Two-electron density-matrix bounds for fluoroborane (H₂BF) with B–F at 1.6 Å, (10e, 9o)

The model geometry is planar C2v, with these bond lengths in Å: B–F 1.32; each B–H 1.21. Angle: H1–B–H2 124°. From there B–F is set to 1.6 Å, the pieces moving rigidly. H is the Coulomb Hamiltonian of 10 electrons in the 9 natural orbitals of a ¹A₁ CASSCF/cc-pVDZ solution, with 3 inner orbitals (3 a₁) kept full. This finite model is defined by its integrals in double precision, and its lower bounds say nothing about the continuum.

Orbitals (C2v labels; main atomic weights; outer means beyond the valence shells):
1 (a₁): σ(B–H); H 1s 47%, B 2s 43%
2 (b₂): σ(B–H); B 2p 50%, H 1s 48%
3 (b₂): F 2p
4 (b₁): F 2pπ
5 (a₁): σ(B–F); F 2p 75%, B 2p 18%
6 (a₁): σ*(B–F); B 2p 38%, B 2s 19%, non-valence 23%
7 (b₁): partly outer F p
8 (b₂): outer F p
9 (a₁): σ*(B–H); H 1s 46%, B 2s 29%

The determinant Φ with occupations |222220000⟩ lies at −125.2839 hartree. E is H's lowest singlet eigenvalue, in millihartree (mEh) from there, and −E will be called the correlation energy. How closely does each positivity condition bound E, and what does it forbid?

Energy bounds are rounded outwards (lower ones down, upper ones up). The gaps and percentages that follow come from the printed numbers, and are rounded down where marked ≥.

⟨H⟩ is linear in the one- and two-electron density matrices (the moments), so its minimum under conditions that every state obeys is a lower bound, here certified in interval arithmetic. The minimizing moments are called the optimum. With annihilators a, occupations n = a†a and their total N, ⟨B†B⟩ ≥ 0 for any linear combination B of monomials aa (D), a†a† (Q) or a†a (G). For aaa (T1) or a†aa (T2), the three-electron terms cancel in ⟨B†B + BB†⟩ ≥ 0. The moments are spin-invariant, and obey the sum rules ⟨X(N − 10)⟩ = ⟨XS_z⟩ = 0 for X = 1 or a†a. So the 10 electrons form 15 singlet and 30 triplet pairs, and the 8 holes 10 and 18. The 534 distinct moments fill blocks of these sizes.
operators | A₁ | A₂ | B₁ | B₂
D, Q, spin 0 | 19 | 6 | 8 | 12
D, Q, spin 1 | 10 | 6 | 8 | 12
G, spin 0 | 29 | 12 | 16 | 24
G, spin 1 | 29 | 12 | 16 | 24
T1, spin 1/2 | 72 | 48 | 52 | 68
T1, spin 3/2 | 20 | 24 | 18 | 22
T2, spin 1/2 | 220 | 144 | 158 | 207
T2, spin 3/2 | 92 | 72 | 70 | 90

H couples Φ by V = 217 mEh to a function with occupations |222202000⟩ that lies Δ = 1971 above it, so those two alone reach about Δ/2 − √(V² + Δ²/4) = −24. Full CI (1,408 ¹A₁ functions) gives a state Ψ with the leading weights |222220000⟩ 0.960, |222202000⟩ 0.0075, |222111100⟩ 0.0075, |221211010⟩ 0.0056, |221120110⟩ 0.0053, |222020200⟩ 0.0037 and occupations 1.994, 1.994, 1.982, 1.978, 1.970, 0.031, 0.022, 0.018, 0.011. Ψ proves E ≤ −116.783 and is numerically exact, so a lower bound's gap to that is its own slack. Among cheaper upper bounds, CISD (73 functions) gives −111.4, CISDT (289 functions) gives −112.2 and CISDTQ (737 functions) gives −116.633.

In the ladder, Pauli caps each spin orbital at one electron. An eigenvalue is the least value of a condition's mean square over B with coefficients of norm 1, and the last column has those below −10⁻⁵ of the next two conditions, at each optimum.
conditions | E ≥ | gap | gap over −E | seconds | eigenvalues
D | −9947 | 9830.217 | 8418% | 0.2 | Q −3.9, G −20
D+Pauli | −8736 | 8619.217 | 7381% | 0.2 | Q −1.0, G −7.5
DQ | −675 | 558.217 | 478% | 0.2 | G −0.91, T1 −0.20
DG | −132.36 | 15.577 | 13% | 0.3 | Q −0.019, T1 −0.017
DQG | −122.92 | 6.137 | 5.3% | 0.3 | T1 −0.0039, T2 −0.0065
DQG+T1 | −119.75 | 2.967 | 2.5% | 0.7 | T2 −0.0012
DQG+T2 | −117.109 | 0.326 | 0.28% | 4.8 | –
DQG+T1+T2 | −117.109 | 0.326 | 0.28% | 4.5 | –

D alone lets orbital 1 [σ(B–H)] hold 4.81 electrons, and Pauli closes 12% of the D gap.

The D+Pauli optimum violates Q, for example on orbitals 1, 2 [σ(B–H)]. For B = a†₁↑a†₂↓, B†B = (1−n₁↑)(1−n₂↓) = 1 − n₁↑ − n₂↓ + n₁↑n₂↓ has the rounded mean 0.000 in Ψ, but −0.964 in that optimum. In all, Q closes 94% of the D+Pauli gap. Imposing this inequality alone gives E ≥ −7745, or 12% of the gain from Q. All of Q on these 2 orbitals gives E ≥ −7160, or 20% of that gain.

The DQ optimum violates G, for example on orbitals 4 [F 2pπ], 5 [σ(B–F)], 6 [σ*(B–F)] and 7 [partly outer F p]. Take B₁ = a†₇↑a₄↑, B₂ = a†₆↓a₅↓ and B₃ = a†₅↑a₆↑.
rounded mean of | Ψ | DQ
B₁†B₁ = n₄↑(1−n₇↑) = n₄↑ − n₄↑n₇↑ | 0.989 | 0.913
B₂†B₂ = n₅↓(1−n₆↓) = n₅↓ − n₅↓n₆↓ | 0.984 | 0.908
B₃†B₃ = (1−n₅↑)n₆↑ = n₆↑ − n₅↑n₆↑ | 0.014 | 0.085
B₁†B₂ = a†₄↑a₇↑a†₆↓a₅↓ = −a†₄↑a†₆↓a₇↑a₅↓ | −0.008 | −0.003
B₁†B₃ = a†₄↑a₇↑a†₅↑a₆↑ = −a†₄↑a†₅↑a₇↑a₆↑ | 0.036 | 0.287
B₂†B₃ = a†₅↓a₆↓a†₅↑a₆↑ = a†₅↑a†₅↓a₆↓a₆↑ | −0.087 | −0.290
For B = B₁ − B₂ − 3B₃, the last column gives ⟨B†B⟩ = 0.913 + 0.908 + 9×0.085 + 2×0.003 − 6×0.287 − 6×0.290 = −0.870, against 1.377 in Ψ. In all, G closes 99% of the DQ gap. Imposing this 3×3 block alone gives E ≥ −662, or 2.4% of the gain from G. All of G on these 4 orbitals gives E ≥ −598, or 14% of that gain.

The DG optimum violates Q, for example on orbitals 1, 2 [σ(B–H)] and 9 [σ*(B–H)]. Take B₁ = a†₉↑a†₉↓, B₂ = a†₁↑a†₁↓ and B₃ = a†₂↑a†₂↓.
rounded mean of | Ψ | DG
B₁†B₁ = (1−n₉↑)(1−n₉↓) = 1 − n₉↑ − n₉↓ + n₉↑n₉↓ | 0.994 | 0.988
B₂†B₂ = (1−n₁↑)(1−n₁↓) = 1 − n₁↑ − n₁↓ + n₁↑n₁↓ | 0.002 | 0.004
B₃†B₃ = (1−n₂↑)(1−n₂↓) = 1 − n₂↑ − n₂↓ + n₂↑n₂↓ | 0.003 | 0.004
B₁†B₂ = a₉↓a₉↑a†₁↑a†₁↓ = a†₁↑a†₁↓a₉↓a₉↑ | −0.048 | −0.076
B₁†B₃ = a₉↓a₉↑a†₂↑a†₂↓ = a†₂↑a†₂↓a₉↓a₉↑ | −0.050 | −0.073
B₂†B₃ = a₁↓a₁↑a†₂↑a†₂↓ = a†₂↑a†₂↓a₁↓a₁↑ | 0.002 | 0.000
For B = B₁ + 5B₂ + 5B₃, the last column gives ⟨B†B⟩ = 0.988 + 25×0.004 + 25×0.004 − 10×0.076 − 10×0.073 + 50×0.000 = −0.302, against 0.239 in Ψ. In all, Q closes 61% of the DG gap. Imposing this 3×3 block alone gives E ≥ −130.37, or 21% of the gain from Q. All of Q on these 3 orbitals gives E ≥ −130.03, or 25% of that gain.

The DQG optimum violates T1, for example on orbitals 4 [F 2pπ], 5 [σ(B–F)] and 7 [partly outer F p]. For B = a₇↑a₅↑a₄↑ (braces are anticommutators), {B†, B} = n₄↑n₅↑n₇↑ + (1−n₄↑)(1−n₅↑)(1−n₇↑) = 1 − n₄↑ − n₅↑ − n₇↑ + n₄↑n₅↑ + n₄↑n₇↑ + n₅↑n₇↑ has the mean 0.0002 in Ψ, but −0.0009 in that optimum. In all, T1 closes 52% of the DQG gap. Imposing this inequality alone gives E ≥ −122.85, or 2.2% of the gain from T1. All of T1 on these 3 orbitals gives E ≥ −122.82, or 3.2% of that gain.

The DQG optimum violates T2, for example on orbitals 1 [σ(B–H)], 4 [F 2pπ] and 7 [partly outer F p]. Take B₁ = a†₁↓a₇↓a₇↑ and B₂ = a†₁↓a₄↓a₄↑.
rounded mean of | Ψ | DQG
{B₁†, B₁} = (1−n₁↓)n₇↑n₇↓ + n₁↓(1−n₇↑)(1−n₇↓) = n₁↓ − n₁↓n₇↑ − n₁↓n₇↓ + n₇↑n₇↓ | 0.9798 | 0.9845
{B₂†, B₂} = (1−n₁↓)n₄↑n₄↓ + n₁↓(1−n₄↑)(1−n₄↓) | 0.0070 | 0.0026
{B₁†, B₂} = [(1−n₁↓) + n₁↓]a†₇↑a†₇↓a₄↓a₄↑ = a†₇↑a†₇↓a₄↓a₄↑ | −0.0623 | −0.0646
In the last column the cross term's size exceeds the Cauchy–Schwarz limit √(0.9845×0.0026) = 0.0506. For B = B₁ + 11B₂, ⟨B†B + BB†⟩ = 0.9845 + 121×0.0026 − 22×0.0646 = −0.1221, against 0.4562 in Ψ. In all, T2 closes 95% of the DQG gap. Imposing this 2×2 block alone gives E ≥ −122.90, or 0.3% of the gain from T2. All of T2 on these 3 orbitals gives E ≥ −122.89, or 0.5% of that gain.

The DQG+T1 optimum violates T2, for example on orbitals 1, 2 [σ(B–H)], 3 [F 2p] and 5 [σ(B–F)]. Take B₁ = a†₂↓a₅↑a₁↑, B₂ = a†₁↓a₅↑a₂↑ and B₃ = a†₁↓a₃↑a₁↑.
rounded mean of | Ψ | DQG+T1
{B₁†, B₁} = n₁↑(1−n₂↓)n₅↑ + (1−n₁↑)n₂↓(1−n₅↑) = n₂↓ − n₁↑n₂↓ + n₁↑n₅↑ − n₂↓n₅↑ | 0.00285 | 0.00304
{B₂†, B₂} = (1−n₁↓)n₂↑n₅↑ + n₁↓(1−n₂↑)(1−n₅↑) | 0.00247 | 0.00242
{B₃†, B₃} = n₁↑(1−n₁↓)n₃↑ + (1−n₁↑)n₁↓(1−n₃↑) | 0.00037 | 0.00027
{B₁†, B₂} = −[n₅↑ + (1−n₅↑)]a†₁↑a†₁↓a₂↓a₂↑ = −a†₁↑a†₁↓a₂↓a₂↑ | −0.00247 | −0.00264
{B₁†, B₃} = −[n₁↑ + (1−n₁↑)]a†₁↓a†₅↑a₃↑a₂↓ = −a†₁↓a†₅↑a₃↑a₂↓ | 0.00012 | 0.00012
{B₂†, B₃} = [(1−n₁↓) + n₁↓]a†₂↑a†₅↑a₃↑a₁↑ = a†₂↑a†₅↑a₃↑a₁↑ | 0.00000 | 0.00021
For B = B₁ + B₂ − B₃, the last column gives ⟨B†B + BB†⟩ = 0.00304 + 0.00242 + 0.00027 − 2×0.00264 − 2×0.00012 − 2×0.00021 = −0.00021, against 0.00051 in Ψ. In all, T2 closes 89% of the DQG+T1 gap. Imposing this 3×3 block alone gains next to nothing. All of T2 on these 4 orbitals gains next to nothing.

The optima's moments, here and above, are uncertified. In this selection, n with no arrow counts both spins, and S is an orbital's spin.
rounded mean of | Ψ | DQG+T1+T2 | DQG+T1 | DQG | DQ
n₁ | 1.994 | 1.994 | 1.994 | 1.992 | 1.969
n₂ | 1.994 | 1.994 | 1.993 | 1.992 | 1.943
n₃ | 1.982 | 1.982 | 1.981 | 1.981 | 1.819
n₄ | 1.978 | 1.978 | 1.977 | 1.976 | 1.826
n₅ | 1.970 | 1.970 | 1.968 | 1.968 | 1.829
n₆ | 0.031 | 0.031 | 0.033 | 0.035 | 0.183
n₇ | 0.022 | 0.022 | 0.023 | 0.023 | 0.174
n₈ | 0.018 | 0.018 | 0.019 | 0.019 | 0.175
n₉ | 0.011 | 0.011 | 0.012 | 0.013 | 0.082
a†₆↑a†₆↓a₅↓a₅↑ | −0.087 | −0.088 | −0.091 | −0.093 | −0.290
a†₇↑a†₇↓a₄↓a₄↑ | −0.062 | −0.063 | −0.065 | −0.065 | −0.285
a†₈↑a†₈↓a₃↓a₃↑ | −0.054 | −0.054 | −0.057 | −0.060 | −0.238
S₅·S₆ | −0.009 | −0.009 | −0.009 | −0.009 | 0.000
S₄·S₇ | −0.009 | −0.009 | −0.010 | −0.009 | −0.004

So −117.109 ≤ E ≤ −116.783. CISD provably holds at least 111.4/122.92 ≥ 90.6% of the correlation energy by DQG, and 111.4/117.109 ≥ 95.1% by DQG+T1+T2.